Proving Temple's hypothesis for ¹A₁, ³A₁ and ³B₂ in two electrons on charges 1, 3/2 and 1 (isosceles triangle with apex angle 90°, R = 2.5 bohr)

Two electrons move in the continuum around fixed point charges: X(1) and X(3) are each a distance R from X(2), at an angle of 90°, where R = 2.5. In atomic units Ĥ = h₁ + h₂ + 1/r₁₂, with h = −∇²/2 − 1/r_X(1) − (3/2)/r_X(2) − 1/r_X(3). Energies omit the Coulomb energy among the centres, 2·(3/2)/2.5 + 1/3.536 ≈ 1.483. The point group is C2v, with X(1) at (0, 1.77, −0.76), X(2) at (0, 0, 1.01) and X(3) at (0, −1.77, −0.76). In each of the sectors ¹A₁ (totally symmetric), ³A₁ and ³B₂ (transforming like y), the levels are E₀ ≤ E₁ ≤ …, with each multiplet counted once. How much repulsion must a bound on E₁ keep for Temple's inequality to bound E₀?

Bounds are rounded outwards (lower ones and ρ down, upper ones up). Gaps and widths come from the printed numbers, and the gaps are rounded up.

For a normalized ψ of K symmetrized correlated Gaussians, λ = ⟨Ĥ⟩ is an upper bound and r = (Ĥ − λ)ψ is the residual. If λ < ρ ≤ E₁, then (Ĥ − E₀)(Ĥ − ρ) ≥ 0, which gives Temple's E₀ ≥ λ − ‖r‖²/(ρ − λ). Even with half its kinetic energy, h is certified to stay above −3.3. So with T the electrons' kinetic energy and any s > 0, Ĥ + c ≥ (T + s)/2 for c = 6.6 + s/2. Dividing the product by Ĥ + c discounts the residual's short wavelengths, and gives the weighted bound E₀ ≥ λ − μ(ρ + c)/(ρ − λ) for a certified μ ≥ 2⟨r|(T + s)⁻¹|r⟩. Both norms are rounded up far enough to cover the rounding of λ.

The states of h below −0.321 are counted by the eigenvalues above 1 of its Birman–Schwinger kernel. Expanding that in 1518 Sturmians, with a bound on the rest, shows that eigenvalue number 29 is at most 0.963, so there are only 28: 12×a₁ + 7×b₂ + 6×b₁ + 3×a₂. Gaussian orbitals |i⟩ approximate those, and 2×b₁ + 4×a₁ + 2×b₂ + a₂ more, marked °, allow for correlation. Bounds on their residuals prove h ≥ Σ eᵢ|i⟩⟨i| − 0.321(1 − P), where P projects on all 37. These are the main ones used below, with their radius about the centre of charge, their mean inverse distance from each kind of centre (which shows where they sit) and their e:

orbital | √⟨r²⟩ | ⟨1/r_X(1)⟩ | ⟨1/r_X(2)⟩ | e
1a₁ | 1.44 | 0.44 | 1.42 | −1.9555
2a₁ | 2.16 | 0.65 | 0.62 | −1.3167
1b₂ | 2.27 | 0.71 | 0.44 | −1.3023
3a₁ | 3.2 | 0.35 | 0.46 | −0.8171
2b₂ | 3.1 | 0.39 | 0.44 | −0.7275
4a₁ | 3.5 | 0.37 | 0.32 | −0.6976
5a₁ | 3.6 | 0.33 | 0.40 | −0.6271
3b₂ | 4.7 | 0.29 | 0.26 | −0.5734
6a₁ | 4.5 | 0.27 | 0.31 | −0.5710
4b₂ | 5.2 | 0.26 | 0.24 | −0.4145
13a₁° | 4.3 | 0.41 | 0.54 | −0.2018
8b₂° | 4.1 | 0.52 | 0.57 | −0.1381
16a₁° | 4.1 | 0.37 | 1.06 | −0.0372

Without repulsion a configuration has its bare energy, the sum of its e. A state with an electron outside P is only known to lie above −1.9555 − 0.321 = −2.2765, a ceiling on every bound from these orbitals. Bazley's projection restores part of the repulsion: by Cauchy–Schwarz, 1/r₁₂ is at least the operator that is (Q r₁₂ Q)⁻¹ on a set Q of configurations and 0 elsewhere, so that replacement lowers every level. A bound is set either by an eigenvalue of the matrix inside Q or by something left outside. Q starts from the lowest two configurations. Each later step adds the lowest one outside if that holds the bound down, and otherwise the one that gains most at that step. The first few give a certificate: with their bare energies D on a diagonal and a rounded matrix M ≥ Q r₁₂ Q, completing squares in D + M⁻¹ − x leaves as many negative ones as there are eigenvalues below x. That is done with the exact M⁻¹ and shown rounded, without terms under 0.0005, and rounding M and x can leave it a little below the table's row for the same configurations. The conclusions use each table's last row, and not these short certificates. Each table also shows how far below λ the two bounds on E₀ fall with that ρ, rounded up.

¹A₁ has 16·17/2 (a₁⊗a₁) + 9·10/2 (b₂⊗b₂) + 8·9/2 (b₁⊗b₁) + 4·5/2 (a₂⊗a₂) = 227 configurations. With K = 256 (44 s), λ = −3.1880272, ‖r‖² = 0.0180, s = 2, c = 7.6 and μ = 1.27×10⁻⁶.

added to Q | its bare energy | ρ set by | ρ | ρ − λ | Temple gap | weighted gap
nothing |  | 1a₁ 2a₁ | −3.273 | −0.0849728 | no bound | no bound
(1a₁)² | −1.9555 − 1.9555 = −3.9110 | Q's matrix | −3.266 | −0.0779728 | no bound | no bound
1a₁ 2a₁ | −1.9555 − 1.3167 = −3.2722 | Q's matrix | −2.788 | 0.4000272 | 0.0450 | 0.0000153
1a₁ 5a₁ | −1.9555 − 0.6271 = −2.5826 | Q's matrix | −2.781 | 0.4070272 | 0.0443 | 0.0000151
1a₁ 16a₁° | −1.9555 − 0.0372 = −1.9927 | Q's matrix | −2.774 | 0.4140272 | 0.0435 | 0.0000149
1a₁ 6a₁ | −1.9555 − 0.5710 = −2.5265 | 1a₁ 3a₁ | −2.773 | 0.4150272 | 0.0434 | 0.0000148
1a₁ 3a₁ | −1.9555 − 0.8171 = −2.7726 | Q's matrix | −2.770 | 0.4180272 | 0.0431 | 0.0000147
all 227 |  | Q's matrix | −2.735 | 0.4530272 | 0.0398 | 0.0000137

In this order it takes two configurations to lift ρ above λ. For the first three, with x = −2.781:

rows of M | rows of M⁻¹, to four decimals | diagonal of D + M⁻¹ − x
1.551  −0.446  −0.086 | 0.6858  0.1364  0.0340 | −0.4442
−0.446  2.366  −0.495 | 0.1364  0.4619  0.0645 | −0.0293
−0.086  −0.495  3.725 | 0.0340  0.0645  0.2778 | 0.4762

The quadratic form is about 0.476(v₃ + 0.071v₁ + 0.135v₂)² − 0.447(v₁ − 0.295v₂)² + 0.0008v₂². Outside Q nothing is below 1a₁ 3a₁ at −2.7726, so E₁ ≥ −2.781.

³A₁ has 16·15/2 (a₁⊗a₁) + 9·8/2 (b₂⊗b₂) + 8·7/2 (b₁⊗b₁) + 4·3/2 (a₂⊗a₂) = 190 configurations. With K = 256 (41 s), λ = −2.8776041, ‖r‖² = 0.0206, s = 2, c = 7.6 and μ = 1.39×10⁻⁶.

added to Q | its bare energy | ρ set by | ρ | ρ − λ | Temple gap | weighted gap
nothing |  | 1a₁ 3a₁ | −2.773 | 0.1046041 | 0.197 | 0.0000642
1a₁ 2a₁ | −1.9555 − 1.3167 = −3.2722 | 1a₁ 3a₁ | −2.773 | 0.1046041 | 0.197 | 0.0000642
1a₁ 3a₁ | −1.9555 − 0.8171 = −2.7726 | 1a₁ 4a₁ | −2.654 | 0.2236041 | 0.0922 | 0.0000308
1a₁ 4a₁ | −1.9555 − 0.6976 = −2.6531 | 1a₁ 5a₁ | −2.583 | 0.2946041 | 0.0700 | 0.0000237
1a₁ 5a₁ | −1.9555 − 0.6271 = −2.5826 | 1a₁ 6a₁ | −2.527 | 0.3506041 | 0.0588 | 0.0000202
1a₁ 6a₁ | −1.9555 − 0.5710 = −2.5265 | Q's matrix | −2.451 | 0.4266041 | 0.0483 | 0.0000168
1a₁ 13a₁° | −1.9555 − 0.2018 = −2.1573 | Q's matrix | −2.449 | 0.4286041 | 0.0481 | 0.0000168
all 190 |  | Q's matrix | −2.436 | 0.4416041 | 0.0467 | 0.0000163

Dropping the repulsion already gives ρ > λ. For the first three, with x = −2.452:

rows of M | rows of M⁻¹, to four decimals | diagonal of D + M⁻¹ − x
2.75  −0.12  −0.19 | 0.3655  0.0140  0.0187 | −0.4547
−0.12  3.12  0.01 | 0.0140  0.3211  −0.0001 | 0.0005
−0.19  0.01  3.71 | 0.0187  −0.0001  0.2705 | 0.0694

The quadratic form is about −0.455(v₁ − 0.031v₂ − 0.041v₃)² + 0.0702(v₃ + 0.006v₂)² + 0.0009v₂². Outside Q nothing is below 1a₁ 5a₁ at −2.5826, so E₁ ≥ −2.5826.

³B₂ has 16·9 (a₁⊗b₂) + 8·4 (b₁⊗a₂) = 176 configurations. With K = 256 (43 s), λ = −2.8726161, ‖r‖² = 0.0172, s = 2, c = 7.6 and μ = 1.01×10⁻⁶.

added to Q | its bare energy | ρ set by | ρ | ρ − λ | Temple gap | weighted gap
nothing |  | 1a₁ 2b₂ | −2.683 | 0.1896161 | 0.0908 | 0.0000262
1a₁ 1b₂ | −1.9555 − 1.3023 = −3.2578 | 1a₁ 2b₂ | −2.683 | 0.1896161 | 0.0908 | 0.0000262
1a₁ 2b₂ | −1.9555 − 0.7275 = −2.6830 | 2a₁ 1b₂ | −2.619 | 0.2536161 | 0.0679 | 0.0000199
2a₁ 1b₂ | −1.3167 − 1.3023 = −2.6190 | 1a₁ 3b₂ | −2.529 | 0.3436161 | 0.0501 | 0.0000150
1a₁ 3b₂ | −1.9555 − 0.5734 = −2.5289 | 1a₁ 4b₂ | −2.370 | 0.5026161 | 0.0343 | 0.0000106
1a₁ 4b₂ | −1.9555 − 0.4145 = −2.3700 | Q's matrix | −2.359 | 0.5136161 | 0.0335 | 0.0000104
1a₁ 8b₂° | −1.9555 − 0.1381 = −2.0936 | Q's matrix | −2.357 | 0.5156161 | 0.0334 | 0.0000103
all 176 |  | Q's matrix | −2.349 | 0.5236161 | 0.0329 | 0.0000102

Dropping the repulsion already gives ρ > λ. For the first three, with x = −2.36:

rows of M | rows of M⁻¹, to four decimals | diagonal of D + M⁻¹ − x
2.82  −0.20  −0.23 | 0.3583  0.0235  0.0243 | −0.5395
−0.20  3.10  −0.05 | 0.0235  0.3242  0.0063 | 0.0012
−0.23  −0.05  3.44 | 0.0243  0.0063  0.2924 | 0.0334

The quadratic form is about −0.540(v₁ − 0.044v₂ − 0.045v₃)² + 0.0345(v₃ + 0.213v₂)² + 0.0007v₂². Outside Q nothing is below 1a₁ 3b₂ at −2.5289, so E₁ ≥ −2.5289.

Below, E₀ is enclosed by λ and the smallest gap. Separate Ritz calculations bound E₁ from above. The width of E₀'s enclosure is given relative to the ionization energy (the ion's ground energy, from a separate trial function, less this level's upper bound: −1.954 + 3.188 = 1.234 for ¹A₁, −1.954 + 2.877 = 0.923 for ³A₁, −1.954 + 2.872 = 0.918 for ³B₂).

sector | leading configurations of E₀ → E₁ (uncertified) | E₀ | width | E₁ | E₁ − E₀
¹A₁ | (1a₁)² (82%) → 1a₁ 2a₁ (75%) | [−3.1880409, −3.1880272] | 0.0011% | [−2.735, −2.695] | [0.453, 0.494]
³A₁ | 1a₁ 2a₁ (98%) → 1a₁ 3a₁ (90%) | [−2.8776204, −2.8776041] | 0.0018% | [−2.436, −2.428] | [0.441, 0.450]
³B₂ | 1a₁ 1b₂ (98%) → 1a₁ 2b₂ (81%) | [−2.8726263, −2.8726161] | 0.0011% | [−2.349, −2.339] | [0.523, 0.534]

The second Ritz value of ψ's Gaussians, −2.423 in ³A₁ and −2.325 in ³B₂, is above E₁ and would be a false ρ. The lowest triplet is ³A₁, as the same methods give ³B₂ ≥ −2.8726263, ³B₁ ≥ −2.5154 and ³A₂ ≥ −2.3040.